Is there a gap in a qutrit chain with the move 10 ↔ 20?

Each site of an infinite chain has the states |0⟩, |1⟩, |2⟩, and H = Σhᵢ, where hᵢ acts on 2 consecutive sites as P₁ + (1/2)P₂, with orthogonal projectors on
P₁: 3|10⟩ − |20⟩
P₂: |01⟩
Bound Δ, the infimum of the positive spectrum over all finite defects and domain walls between zero-energy states.

All bounds are rounded outwards (lower ones down, upper ones up). The percentage width comes from the printed bounds.

The moves conserve the count N(1) + N(2). Up to period 3, the repeating patterns on which no term acts are 0, 1, 2, 12, 112 and 122.

Upper bounds. H maps a finite defect in such patterns only to other shapes and positions of it, and any positive level among these is at least Δ. A search of thousands of defects for low levels gave these examples:
- …111 000… and …111 2 000… form a closed class, which stays in place. On it 10H = [[9,−3], [−3,1]]. Here there is 1 zero mode, and the next level is 1.
- …000 111… cannot move. On it H = 1/2.
- …000 1 000… and …000 2 000… form a closed class, which stays in place. On it 10H = [[14,−3], [−3,1]]. Here the lowest level is (15 − √205)/20 ≤ 0.0341090.

On 3 sites, h₁+h₂ splits the strings on which it acts into connected classes:
001 (and 2 more with this spectrum): 1/2
010 020: [[14,−3], [−3,1]]/10, characteristic polynomial 20x² − 30x + 1, eigenvalues (15 − √205)/20, (15 + √205)/20
100 200 (and 3 more with this spectrum): [[9,−3], [−3,1]]/10, eigenvalues 0, 1
101 201: [[14,−3], [−3,6]]/10, eigenvalues 1/2, 3/2

A short certificate, checked exactly, is M = {h₁,h₂} + ΣᵢΣ_P aᵢ(P) g(P) Pᵢ ≥ 0, where h = Σg(P) P:
projector | g | a₁, a₂ | g − Σa
P₁ | 1 | 0.001, 0.966 | 0.033
P₂ | 1/2 | 0.466, 0.001 | 0.033
The anticommutators have total weight 1 at distance 1, as in H², and farther terms commute and have products ≥ 0. So the translates of M add up to at most H² − 0.033H, and Δ ≥ 0.033. On each class of connected states on which a term acts, M is
001: 1/2000
010 020: [[10012,−2199], [−2199,483]]/5000, eigenvalues 3.72×10⁻⁶, 2.10
011 (and 1 more with this spectrum): 233/1000
100 200 (and 1 more with this spectrum): [[9,−3], [−3,1]]/10000, eigenvalues 0, 1/1000
101 201: eigenvalues 1/2000, 1.00
110 120 (and 1 more with this spectrum): [[4347,−1449], [−1449,483]]/5000, eigenvalues 0, 483/500

Lower bounds. Let εₘ be the least nonzero level of m consecutive terms with open ends. Terms more than 1 apart commute, so their products are ≥ 0, and ‖h‖ ≤ 1. Squaring the block and adding its translates, as Knabe did, then gives Δ ≥ (mεₘ − 1)/(m − 1), which no length below makes positive. More flexibly, a semidefinite program makes Σᵢⱼhᵢhⱼ/(m − |i − j|) − γΣhᵢ/m + Y⊗1 − 1⊗Y ≥ 0 on the block, where Y acts on the excited states of m − 1 terms, within each class of strings that they connect. Over all translates Y cancels and only distant products are missing, so H² ≥ γH and Δ ≥ γ.
m | largest matrix | εₘ ≥ | in the class of | unknowns in Y | γ | seconds
2 | 2 | 0.0341 | 010 | 2 | 0.0341089 | 0.02
3 | 4 | 0.0341 | 0010 | – | not run | 0.01
4 | 4 | 0.0341 | 00010 | – | not run | 0.02
5 | 8 | 0.0341 | 000010 | – | not run | 0.05
6 | 8 | 0.0341 | 0000010 | – | not run | 0.1
7 | 16 | 0.0341 | 00000010 | – | not run | 0.3

What mattered at m = 2. Each version of that inequality is limited by a worst block state (uncertified), whose products at distance 0, 1, … add up to about the best γ, in units of its energy. With Y = 0 it has 59, 41% of its energy on successive terms, whereas Y forces equal shares.
version | % of its energy in the leading parts of h | products by distance | γ
Y = 0 | P₂: 59, P₁: 41 | 0.704, −1.319 | none
full | P₂: 67, P₁: 33 | 0.6627, −0.6286 | 0.0341089

So 0.0341089 ≤ Δ ≤ 0.0341090, a width of under 0.001% of the upper bound.